Ground-state bootstrap of three planar rotors with gear-like coupling

The angles φⱼ have period 2π, and nⱼ = −i ∂/∂φⱼ has no cut-off. H = n₁² + n₂² + 0.5n₃² + V, with
  V = −6 cos φ₃ − 2 cos(2φ₁ + φ₂) − 2 cos(2φ₁ + φ₃) − 2 cos(2φ₂ + φ₃).
Bound the ground energy E₀ on both sides.

Bounds are rounded outwards (lower ones down, upper ones up). Gaps and growth factors come from the printed numbers.

The ground state is invariant under φ₁ → φ₁ + π and (φ₁, φ₂, φ₃) → (−φ₁, −φ₂, −φ₃). For an angle θ, write i[H, θ] = 2κm with [θ, m] = i, and V′ = i[m, V]. The stationarity of m sin tθ is the recursion 2κt⟨m cos tθ m⟩ = ⟨V′ sin tθ⟩ − ½κt³⟨cos tθ⟩. For instance, at t = 1:
  θ = 2φ₁ + φ₂: κ = 5, m = 0.4n₁ + 0.2n₂, V′ = 2 sin(2φ₁ + φ₂) + 1.6 sin(2φ₁ + φ₃) + 0.8 sin(2φ₂ + φ₃)
    ⟨m cos θ m⟩ = 0.1 + 0.08⟨cos(φ₂ − φ₃)⟩ − 0.25⟨cos(2φ₁ + φ₂)⟩ + 0.04⟨cos(2φ₁ − φ₂ − φ₃)⟩ − 0.1⟨cos(4φ₁ + 2φ₂)⟩ − 0.08⟨cos(4φ₁ + φ₂ + φ₃)⟩ − 0.04⟨cos(2φ₁ + 3φ₂ + φ₃)⟩
  θ = 2φ₁ + φ₃: κ = 4.5, m = (4n₁ + n₃)/9, V′ = (6 sin φ₃ + 16 sin(2φ₁ + φ₂) + 18 sin(2φ₁ + φ₃) + 2 sin(2φ₂ + φ₃))/9
    ⟨m cos θ m⟩ = (36 + 12⟨cos 2φ₁⟩ + 32⟨cos(φ₂ − φ₃)⟩ − 81⟨cos(2φ₁ + φ₃)⟩ − 12⟨cos(2φ₁ + 2φ₃)⟩ + 4⟨cos(2φ₁ − 2φ₂)⟩ − 32⟨cos(4φ₁ + φ₂ + φ₃)⟩ − 36⟨cos(4φ₁ + 2φ₃)⟩ − 4⟨cos(2φ₁ + 2φ₂ + 2φ₃)⟩)/324

For a real periodic F, H is the local energy ε = (H exp F)/exp F plus a positive form in the operators ∂ⱼ − ∂ⱼF. Take
  F = 2.4 cos φ₃ + 0.3 cos(2φ₁ + φ₂) + 0.2 cos(2φ₁ + φ₃) + 0.2 cos(2φ₂ + φ₃)
  ∂₁F = −0.6 sin(2φ₁ + φ₂) − 0.4 sin(2φ₁ + φ₃)
  ∂₂F = −0.3 sin(2φ₁ + φ₂) − 0.4 sin(2φ₂ + φ₃)
  ∂₃F = −2.4 sin φ₃ − 0.2 sin(2φ₁ + φ₃) − 0.2 sin(2φ₂ + φ₃)
  ε = −1.845 − 4.8 cos φ₃ − 0.24 cos 2φ₁ − 0.24 cos 2φ₂ − 0.24 cos(φ₂ − φ₃) + 1.44 cos 2φ₃ − 0.5 cos(2φ₁ + φ₂) − 1.1 cos(2φ₁ + φ₃) − 1.1 cos(2φ₂ + φ₃) + 0.24 cos(2φ₁ + 2φ₃) − 0.12 cos(2φ₁ − φ₂ − φ₃) − 0.02 cos(2φ₁ − 2φ₂) + 0.24 cos(2φ₂ + 2φ₃) + 0.225 cos(4φ₁ + 2φ₂) + 0.24 cos(4φ₁ + φ₂ + φ₃) + 0.09 cos(4φ₁ + 2φ₃) + 0.12 cos(2φ₁ + 3φ₂ + φ₃) + 0.02 cos(2φ₁ + 2φ₂ + 2φ₃) + 0.09 cos(4φ₂ + 2φ₃)
A sum of squares proves ε ≥ −7.8, so E₀ ≥ −7.8.

At level L, an operator O combines products of up to L of V's exponentials, and of up to L − 1 with one nⱼ. Every state has ⟨O†O⟩ ≥ 0, and the ground state is stationary and has ⟨O†[H, O]⟩ ≥ 0 too. The least and greatest ⟨H⟩ that they allow bound E₀, by exactly checked semidefinite duals. The gap is from the lower bound to the best trial energy, relative to the zero-point energy, E₀ − min V ≈ 5.64.

L | operators | lower, from ⟨O†O⟩ alone | lower | upper | gap | seconds
1 | 12 | −7.24 | −6.91 | none | 0.098 | 0.1
2 | 68 | −6.450 | −6.393 | −3.16 | 0.0067 | 14

Trial states give E₀ ≤ −6.22 (a product state) and E₀ ≤ −6.355 (all |nⱼ| ≤ 9). With constraints left out at level 2:

restriction | lower | distance from the best trial energy grows by
⟨O†[H, O]⟩ ≥ 0 only at level 1, stationarity kept | −6.430 | ×2.0
no product of two exponentials | −6.54 | ×4.9
no new operator uses φ₃ | −6.47 | ×3.0

The constraints bound other means too. The last two columns are uncertified.

mean of | certified at level 2, with ⟨H⟩ ≤ the trial energy | an optimum of ⟨O†O⟩ ≥ 0 at level 1 | product state
cos(2φ₁ + φ₂) | [0.468, 0.566] | 0.59 | 0.48
cos(2φ₁ + φ₃) | [0.486, 0.584] | 0.60 | 0.53
cos(2φ₂ + φ₃) | [0.42, 0.54] | 0.54 | 0.47
cos φ₃ | [0.8980, 0.9078] | 0.90 | 0.91

The harmonic approximation min V + ½Σω, with min V ≈ −12 and ω ≈ 2.70, 4.08, 6.17, gives −5.525, which is provably too high.